Band bottom of a hexagonal array of antidots with space group P3̄m1

A particle in the infinite continuum has H = −∇²/(4π²) + V. The cell is spanned by two unit vectors 120° apart and a perpendicular one of length 0.8. With centres in fractional coordinates, V = 0.8 in balls of radius 0.2 centred at (1/3, 2/3, 0.4) and (2/3, 1/3, 0.6); and V = 0 elsewhere. Bound its least energy E₀.

Bounds are rounded outwards (lower ones down, upper ones up), and each term in a sum's upper bound is rounded up. Percentage widths come from the printed numbers.

The balls fill f = 2×(4π/3)×0.2³/(0.8×√3/2) ≈ 0.096736 of the cell. So ⟨V⟩ ≈ 0.077389, its variance is σ² ≈ 0.05592, and 0 ≤ E₀ ≤ 0.0774. Wave vectors are listed in the reciprocal basis, so exp(2πi G·r) is periodic for integers G = (h, j, l), and |G|² = (4/3)[h² + hj + j² + 1.171875l²]. The ground state is periodic, and every wave but the constant has kinetic energy t = |G|² ≥ 4/3. Temple's bound is ⟨V⟩ − σ²/(4/3 − ⟨V⟩) ≥ 0.0328. Capping all those t at 4/3 lowers H to 4/3 + V minus 4/3 times the projector on the constant. So E is a lower bound if 4/3 + V − E is positive, with harmonic mean at least 4/3. At E = 0.0495 that mean is 1/(0.096736/(4/3 + 0.7505) + 0.903264/(4/3 − 0.0495)) ≈ 1.33335.

The Fourier coefficients are V(G) = V f F S, where F = 3(sin x − x cos x)/x³ at x = 2π|G| × radius, and S is the mean of exp(−2πi G·r) over the centres. Let w sum |V(G)|² over a set of equivalent G, so that by Parseval the w total σ². Off the constant, H ≥ t, so by the Schur complement any E below 4/3 with Σ w/(t − E) ≤ ⟨V⟩ − E is a lower bound. Try E = 0.0594, with F and w calculated from unrounded values:

G | count | t | x | F | S | w | w/(t − 0.0594) ≤
(1, 0, 0) | 6 | 4/3 | 1.45 | 0.805 | −0.5 | 0.005817 | 0.00457
(0, 0, 1) | 2 | 1.5625 | 1.57 | 0.774 | −0.809 | 0.004697 | 0.00313
(1, 0, 1) | 6 | 139/48 | 2.14 | 0.611 | −0.105 | 0.000147 | 0.00006
(0, 1, 1) | 6 | 139/48 | 2.14 | 0.611 | 0.914 | 0.01121 | 0.00396
(1, 1, 0) | 6 | 4 | 2.51 | 0.495 | 1 | 0.008816 | 0.00224
(2, 0, 0) | 6 | 16/3 | 2.90 | 0.375 | −0.5 | 0.00126 | 0.00024
(1, 1, 1) | 12 | 5.5625 | 2.96 | 0.357 | −0.809 | 0.005979 | 0.00109
(0, 0, 2) | 2 | 6.25 | 3.14 | 0.304 | 0.309 | 0.000106 | 0.00002

The remaining 0.0179, or 32% of σ², has t ≥ 331/48 and adds at most 0.00262. The total, 0.01793, is under ⟨V⟩ − E ≥ 0.01798, so E₀ ≥ 0.0594, which beats 0.0495.

Now keep all waves below t = Λ, and write [g] for a function's matrix in them. Schur's bound subtracts ([V²] − [V]²)/(Λ − E) from [V]. Capping the kinetic energy at Λ replaces [V] by [1/(Λ + V − E)]⁻¹ − Λ + E, since a positive g is at least [1/g]⁻¹. Either way, E is a lower bound if t plus that matrix has no eigenvalue below E.

waves | Λ | Ritz (upper) | Schur | capped | width/(⟨V⟩ − E₀) | time
1 | 4/3 | 0.078 | 0.034 | 0.049 | 219% | 2 ms
21 | 4 | 0.0673 | 0.0605 | 0.0612 | 46% | 3 ms
47 | 6.90 | 0.0648 | 0.0627 | 0.0628 | 15% | 6 ms
149 | 14.1 | 0.06432 | 0.06357 | 0.06359 | 5.5% | 28 ms
393 | 26.9 | 0.06416 | 0.06389 | 0.06389 | 2.0% | 0.2 s
977 | 148/3 | 0.06412 | 0.06399 | 0.06399 | 0.98% | 2.3 s

So 0.06399 ≤ E₀ ≤ 0.06412. The table's percentages take ⟨V⟩ − E₀ as 0.013269. From 149 waves on, the width falls about as Λ^−1.4. The Ritz state has kinetic energy 0.011, and 6.6% of its weight in the balls, which fill 9.7%.

Second-order perturbation theory has Σw/t ≈ 0.00436 + 0.00301 + 0.00005 + 0.00387 + 0.00220 + 0.00024 + 0.00107 + 0.00002, plus at most 0.00260. Its energy, in [0.0599, 0.0626], is provably too low.

At other strengths:

V scaled by | ⟨V⟩ | capped, one wave | E₀ from 393 waves
−1 | −0.0774 | −0.1509 | [−0.09676, −0.09630]
0.25 | 0.0193 | 0.0170 | [0.01839, 0.01842]
1 | 0.0774 | 0.0495 | [0.06389, 0.06416]
4 | 0.3096 | 0.0929 | [0.1657, 0.1681]